The zero-point energy of springs on a graph of six sites and eight bonds

Each site has a position x and a momentum p = −i∂/∂x. Enclose the lowest eigenvalue E₀ of
  (a) 2H = Σ pᵢ² + x₁² + 4x₂² + x₃² + x₄² + x₅² + x₆² + 4(x₁ − x₂)² + (x₂ − x₃)² + (x₂ − x₄)² + (x₂ − x₅)² + 4(x₂ − x₆)² + 4(x₃ − x₆)² + 4(x₄ − x₆)² + 4(x₅ − x₆)²
  (b) 2H = Σ pᵢ² + 4x₁² + x₂² + x₃² + x₄² + x₅² + x₆² + (x₁ − x₂)² + (x₂ − x₃)² + (x₂ − x₄)² + (x₂ − x₅)² + (x₂ − x₆)² + 3(x₃ − x₆)² + 3(x₄ − x₆)² + 3(x₅ − x₆)²

Bounds are rounded outwards (lower ones down, upper ones up), and the rounded matrix W has its diagonal lowered where the proof needs it. Percentages come from the rounded numbers as printed.

(a) The potential is xᵀKx/2, with K = [[5, −4, 0, 0, 0, 0], [−4, 15, −1, −1, −1, −4], [0, −1, 6, 0, 0, −4], [0, −1, 0, 6, 0, −4], [0, −1, 0, 0, 6, −4], [0, −4, −4, −4, −4, 17]]. Dropping the springs gives E₀ ≥ 7/2 = 3.5, and a product of Gaussians gives E₀ ≤ ½Σ√Kᵢᵢ = √5/2 + 3√6/2 + √15/2 + √17/2 ≤ 8.7904. The exact answer is ½ tr √K, so let W be a rounded, symmetric √K. With A = ∇ + Wx and R = K − W², 2H = A†·A + ΣWᵢᵢ + xᵀRx. If R is diagonally dominant then R ⪰ 0, and ½ tr W is a lower bound. The energy of the state exp(−xᵀWx/2) exceeds that by ¼ tr(RW⁻¹), which is at most (tr R)/(4w) if W ⪰ w > 0.

Keeping only the diagonal and the bonds, take W = [[1.7, −0.7, 0, 0, 0, 0], [−0.7, 3.5, −0.3, −0.3, −0.3, −0.6], [0, −0.3, 1.8, 0, 0, −0.7], [0, −0.3, 0, 1.8, 0, −0.7], [0, −0.3, 0, 0, 1.8, −0.7], [0, −0.6, −0.7, −0.7, −0.7, 3.6]].
Then R = [[1.62, −0.36, −0.21, −0.21, −0.21, −0.42], [−0.36, 1.63, 0.17, 0.17, 0.17, −0.37], [−0.21, 0.17, 2.18, −0.58, −0.58, −0.4], [−0.21, 0.17, −0.58, 2.18, −0.58, −0.4], [−0.21, 0.17, −0.58, −0.58, 2.18, −0.4], [−0.42, −0.37, −0.4, −0.4, −0.4, 2.21]], whose diagonal dominates by 0.21, 0.39, 0.24, 0.24, 0.24, 0.22. So E₀ ≥ 7.1. Gershgorin's discs give w = 0.8, and E₀ ≤ 7.1 + 12/(4·0.8) = 10.85, which does not improve on the earlier upper bound.

Take W = [[2.05, −0.7, −0.05, −0.05, −0.05, −0.1], [−0.7, 3.7, −0.25, −0.25, −0.25, −0.6], [−0.05, −0.25, 2.25, −0.1, −0.1, −0.7], [−0.05, −0.25, −0.1, 2.25, −0.1, −0.7], [−0.05, −0.25, −0.1, −0.1, 2.25, −0.7], [−0.1, −0.6, −0.7, −0.7, −0.7, 3.85]].
Then R = [[0.29, −0.0725, −0.04, −0.04, −0.04, 0.065], [−0.0725, 0.2725, −0.0175, −0.0175, −0.0175, −0.065], [−0.04, −0.0175, 0.3625, −0.115, −0.115, −0.025], [−0.04, −0.0175, −0.115, 0.3625, −0.115, −0.025], [−0.04, −0.0175, −0.115, −0.115, 0.3625, −0.025], [0.065, −0.065, −0.025, −0.025, −0.025, 0.3375]], whose diagonal dominates by 0.0325, 0.0825, 0.05, 0.05, 0.05, 0.1325. So E₀ ≥ 8.175. Gershgorin's discs give w = 1.05, and E₀ ≤ 8.175 + 1.9875/(4·1.05) = 4843/560 ≤ 8.6483.

Hence 8.175 ≤ E₀ ≤ 8.6483, a gap of 9.2% of the upper bound on what the springs add (8.6483 − 3.5 = 5.1483). Numerically (uncertified) E₀ ≈ 8.3697, so the upper bound has 59% of the slack.

(b) Now K = [[5, −1, 0, 0, 0, 0], [−1, 6, −1, −1, −1, −1], [0, −1, 5, 0, 0, −3], [0, −1, 0, 5, 0, −3], [0, −1, 0, 0, 5, −3], [0, −1, −3, −3, −3, 11]]. Without springs, E₀ ≥ 7/2 = 3.5, and a product of Gaussians gives E₀ ≤ ½Σ√Kᵢᵢ = 2√5 + √6/2 + √11/2 ≤ 7.3552.

Keeping only the diagonal and the bonds, take W = [[2.1, −0.2, 0, 0, 0, 0], [−0.2, 2.2, −0.3, −0.3, −0.3, −0.3], [0, −0.3, 1.8, 0, 0, −0.6], [0, −0.3, 0, 1.8, 0, −0.6], [0, −0.3, 0, 0, 1.8, −0.6], [0, −0.3, −0.6, −0.6, −0.6, 3]].
Then R = [[0.55, −0.14, −0.06, −0.06, −0.06, −0.06], [−0.14, 0.76, 0.02, 0.02, 0.02, 0.02], [−0.06, 0.02, 1.31, −0.45, −0.45, −0.21], [−0.06, 0.02, −0.45, 1.31, −0.45, −0.21], [−0.06, 0.02, −0.45, −0.45, 1.31, −0.21], [−0.06, 0.02, −0.21, −0.21, −0.21, 0.83]], whose diagonal dominates by 0.17, 0.54, 0.12, 0.12, 0.12, 0.12. So E₀ ≥ 6.35. Gershgorin's discs give w = 0.8, and E₀ ≤ 6.35 + 6.07/(4·0.8) = 2639/320 ≤ 8.2469, which does not improve on the earlier upper bound.

Take W = [[2.15, −0.2, 0, 0, 0, 0], [−0.2, 2.25, −0.25, −0.25, −0.25, −0.25], [0, −0.25, 2.05, −0.1, −0.1, −0.6], [0, −0.25, −0.1, 2.05, −0.1, −0.6], [0, −0.25, −0.1, −0.1, 2.05, −0.6], [0, −0.25, −0.6, −0.6, −0.6, 3.05]].
Then R = [[0.3375, −0.12, −0.05, −0.05, −0.05, −0.05], [−0.12, 0.6475, −0.125, −0.125, −0.125, −0.125], [−0.05, −0.125, 0.355, −0.0225, −0.0225, −0.1225], [−0.05, −0.125, −0.0225, 0.355, −0.0225, −0.1225], [−0.05, −0.125, −0.0225, −0.0225, 0.355, −0.1225], [−0.05, −0.125, −0.1225, −0.1225, −0.1225, 0.555]], whose diagonal dominates by 0.0175, 0.0275, 0.0125, 0.0125, 0.0125, 0.0125. So E₀ ≥ 6.8. Gershgorin's discs give w = 1, and E₀ ≤ 6.8 + 2.605/(4·1) = 5961/800 ≤ 7.4513, which does not improve on the earlier upper bound.

Hence 6.8 ≤ E₀ ≤ 7.3552, a gap of 14% of the upper bound on what the springs add (7.3552 − 3.5 = 3.8552). Numerically E₀ ≈ 7.0604, so the upper bound has 53% of the slack.